A particle in a convex octagon

The vertices are A(7, 0), B(8, 3), C(5, 7), D(3, 7), E(1, 5), F(0, 3), G(0, 2) and H(3, 1). Bound the lowest eigenvalue λ of the continuum −∇² with hard walls.

Bounds are rounded outwards (lower ones down, upper ones up), and mean energies are rounded up. Gaps and errors come from the printed bounds.

Each side has a linear function d that vanishes on it, and a point's distance from it is d/|∇d|.

side | function | length | value at (4, 4) | length/distance
AB | d₁ = y + 21 − 3x | √10 | 13 | 10/13
BC | d₂ = 41 − 4x − 3y | 5 | 13 | 25/13
CD | d₃ = 7 − y | 2 | 3 | 2/3
DE | d₄ = x + 4 − y | 2√2 | 4 | 1
EF | d₅ = 2x + 3 − y | √5 | 7 | 5/7
FG | d₆ = x | 1 | 4 | 1/4
GH | d₇ = x + 3y − 6 | √10 | 10 | 1
HA | d₈ = x + 4y − 7 | √17 | 13 | 17/13

The area is S = 37, the perimeter P = 23.512, and the last column adds up to Q = 7.6310. As 5d₂ + 13d₄ + 7d₈ = 208, the inradius is R ≤ 208/(25 + 13√2 + 7√17) ≤ 2.880. With j = 2.4048255… the first zero of J₀, the classical inequalities for convex regions give:

name | inequality | bound
Hersch | λ ≥ (π/2R)² | 0.2974
Makai | λ ≥ (πP/4S)² | 0.2490
Faber–Krahn | λ ≥ πj²/S | 0.4910
Pólya–Szegő | λ ≤ j²Q/2S | 0.5964
Pólya | λ ≤ (πP/2S)² | 0.9964

Next, |∇ψ|² = (1/10)(∂xψ + 3∂yψ)² + (1/10)(3∂xψ − ∂yψ)². The longest chords in these directions are 2×(1, 3) (between H and C) and (12/5)×(3, −1) (between F and (36/5, 3/5)). On a chord t×v, the squared derivative along v costs at least π²/t², so λ ≥ π²(1/40 + 5/288) ≥ 0.4180.

Barta's bound is the infimum of −∇²φ/φ for a positive φ. With φ = d₁^0.7 d₂^0.5 d₃^0.7 d₄^0.4 d₅^0.1 d₆^0.7 d₇^0.1 d₈^0.9 that ratio is

2.1/d₁² + 6.25/d₂² + 0.21/d₃² + 0.48/d₄² + 0.45/d₅² + 0.21/d₆² + 0.9/d₇² + 1.53/d₈² − 6.3/(d₁d₂) + 0.98/(d₁d₃) + 2.24/(d₁d₄) + 0.98/(d₁d₅) + 2.94/(d₁d₆) − 1.26/(d₁d₈) − 2.1/(d₂d₃) + 0.4/(d₂d₄) + 0.5/(d₂d₅) + 2.8/(d₂d₆) + 1.3/(d₂d₇) + 14.4/(d₂d₈) − 0.56/(d₃d₄) − 0.14/(d₃d₅) + 0.42/(d₃d₇) + 5.04/(d₃d₈) − 0.24/(d₄d₅) − 0.56/(d₄d₆) + 0.16/(d₄d₇) + 2.16/(d₄d₈) − 0.28/(d₅d₆) + 0.02/(d₅d₇) + 0.36/(d₅d₈) − 0.14/(d₆d₇) − 1.26/(d₆d₈) − 2.34/(d₇d₈).

Exact Bernstein coefficients on 16 triangles show it to be at least 0.378. At (3.6, 4), where d = (14.2, 14.6, 3, 3.6, 6.2, 3.6, 9.6, 12.6), it is 0.3795. This bound is below Faber–Krahn's.

Crouzeix–Raviart elements prove λ₂ ≥ 1.17, so Temple's bound is mean − variance/(1.17 − mean). The trial states are d₁d₂d₃d₄d₅d₆d₇d₈ times a polynomial. The mean energy and variance below belong to the polynomial that is best for Temple, and Rayleigh's upper bound has its own.

degree | terms | mean | variance | Temple | Rayleigh | gap/Rayleigh | time
0 | 1 | 0.7065 | 0.29255 | 0.0753 | 0.7065 | 89% | 6 ms
1 | 3 | 0.6763 | 0.2454 | 0.1792 | 0.6388 | 72% | 7 ms
2 | 6 | 0.6570 | 0.23093 | 0.2068 | 0.5923 | 65% | 8 ms
4 | 15 | 0.6603 | 0.21133 | 0.2456 | 0.5621 | 56% | 10 ms
6 | 28 | 0.6583 | 0.1927 | 0.2817 | 0.5506 | 49% | 30 ms
8 | 45 | 0.65582 | 0.17371 | 0.3179 | 0.5459 | 42% | 40 ms

Lehmann–Goerisch with 1096 quintic finite-element functions gives 0.5415321 ≤ λ ≤ 0.5415327. Measured from the latter, Temple's error at degree 8 is about 51 times Rayleigh's. At H, with 175.6°, ψ grows as r^1.03, but these polynomials as r².